An infinite trigonal-prismatic (1H) layer of BeI₂, with a cell of 6.9 bohr and model ions

The sheet has two axes of 6.9 bohr at 120°, and each cell holds Be at (0, 0, 0) and I at (1/3, 2/3, 2.95), (1/3, 2/3, −2.95), given as two fractions of those axes and a height z in bohr. The atoms are clamped model ions, with Z = 2, r_c = 1 for Be, and Z = 7, r_c = 1 for I. They repel as point charges, and attract an electron by −Z[erf(2r/r_c + 2) + erf(2r/r_c − 2)]/2r. Electrons, N = 16 per cell, move in all of three-dimensional space with kinetic energy p²/2 and repulsion 1/r (atomic units). Bound the ground-state energy per cell, e, in the limit of large periodic supercells.

Bounds are rounded outwards (lower ones down, upper ones up). Gaps and percentages come from the printed numbers.

From below. Replace the repulsion by erf(r/s)/r with s = 1.6, which is smaller and has a positive Fourier transform. Its energy then lies above its tangent at any reference charge (Onsager). Neutralize each ion by Gaussian clouds ∝ exp(−r²/w²), with the charges Be 2 (w = 2.5); I 7 (w = 2). The electrons become independent, and a cloud of charge q adds q erf(r/√(w² + s²))/r to its ion's potential, which makes it short-ranged:

r | 0.5 | 1 | 2 | 3 | 4
Be | 0.44 | −0.27 | −0.34 | −0.10 | −0.028
I | 1.9 | −0.57 | −0.93 | −0.23 | −0.048

The constants per cell are −N/(s√π) = −5.642 for the electrons' self-energy, −17.596 for the clouds', and 1.081 from the leftover repulsions Σqq′ erfc(d/√(w² + w′² + s²))/d between sites at distance d. They come from these pairs, at unrounded d:

pair | d | number per cell | energy
Be–I | 4.957 | 6 | 0.850
I–I | 5.900 | 1 | 0.085
Be–Be | 6.900 | 3 | 0.021
I–I | 6.900 | 6 | 0.114
Be–I | 8.496 | 6 | 0.008
others | – | – | 0.003

Neumann walls can only lower the levels, so cut space at a centred slab of thickness 17. Outside it the potential exceeds −0.0028, so nothing there lies below the Fermi level, −0.177. Each screened ion's potential is negative from the walls on, so adding its mirror images lowers the potential inside and makes it periodic. Those bands are certified with 1328 cosine and plane waves, where a Schur complement for the others costs 0.015, and on 100 k-points, where concavity in k costs 0.029. With both allowances they sum to at least −5.670, and the occupied ones, with all but the farthest waves' part of that complement, are:

band | parity | near k = 0 | sampled range | electrons | energy
1 | even in z | −0.662 | −0.662 to −0.615 | 2 | −1.264
2 | odd in z | −0.609 | −0.609 to −0.566 | 2 | −1.162
3 | even in z | −0.349 | −0.379 to −0.331 | 2 | −0.705
4 | odd in z | −0.222 | −0.320 to −0.219 | 2 | −0.563
5 | even in z | −0.211 | −0.320 to −0.211 | 2 | −0.602
6 | even in z | −0.210 | −0.302 to −0.210 | 2 | −0.517
7 | odd in z | −0.177 | −0.271 to −0.177 | 2 | −0.444
8 | odd in z | −0.177 | −0.204 to −0.177 | 2 | −0.384
The energies total −5.641. Concavity, the farthest waves and rounding take off another 0.029.

From above. Take Bloch orbitals that vanish on the walls (1255 waves, periodic parts frozen around each of 36 k-points). Confining the electric field to the slab can only raise its energy (Thomson), which bounds the electrostatics by an Ewald sum over mirror images, whose cores only repel. The freezing damps exchange at separation r by no more than a factor 1 − (r/19)², and what lies beyond is negative and dropped.

trial state | kinetic | ions and Hartree ≤ | exchange ≤ | e ≤ | time
unpolarized | 7.188 | −26.086 | −4.576 | −23.47 | 37 s

The lower bound depends on the clouds as follows, each with its own s. The sums list the three constants in the order above, and gaps are relative to the trial state's exchange energy.

clouds | s | constants + bands | e ≥ | gap to −23.47, over 4.576 | time
points (w = 0) | 2.5 | −3.611 − 23.019 + 0.097 − 4.558 | −31.10 | 167% | 3 s
Be 2 (w = 2.5); I 7 (w = 2) | 1.6 | −5.642 − 17.596 + 1.081 − 5.670 | −27.83 | 95% | 3 s

At fixed clouds, s trades two losses, measured here in the best trial state: the dropped repulsion erfc(r/s)/r, mirror images included, and the energy of the density's fluctuations about its mean.

s | dropped repulsion | fluctuations | constants + bands | e ≥
0.72 | 0.388 | 8.30 | −12.538 − 19.569 + 0.639 − 1.432 | −32.90
1.1 | 0.915 | 4.32 | −8.206 − 18.828 + 0.775 − 2.618 | −28.88
1.6 | 1.95 | 2.23 | −5.642 − 17.596 + 1.081 − 5.670 | −27.83
2 | 3.05 | 1.46 | −4.514 − 16.517 + 1.462 − 8.730 | −28.30
2.4 | 4.36 | 1.01 | −3.761 − 15.433 + 2.003 − 12.164 | −29.36

The walls can also be moved in. The spreads are the electrons' uncertified rms z.

slab | potential outside ≥ | e ≥ (Neumann) | spread | e ≤ (Dirichlet) | spread
13 | −0.11 | −27.94 | 3.14 | −23.32 | 3.05
15 | −0.019 | −27.85 | 3.09 | −23.45 | 3.10
17 | −0.0028 | −27.83 | 3.08 | −23.47 | 3.12

So −27.83 ≤ e ≤ −23.47, a gap of 0.273 per electron. Per cell it is 95% of the trial exchange energy and 19% of the upper bound's size. Narrowing the slab to 13 costs 0.11 below and 0.15 above. At s = 1.6 the two losses make up 44.7% and 51.1% of the gap, and the band sum's allowances 1.0%, which leaves 3.2% for the rest.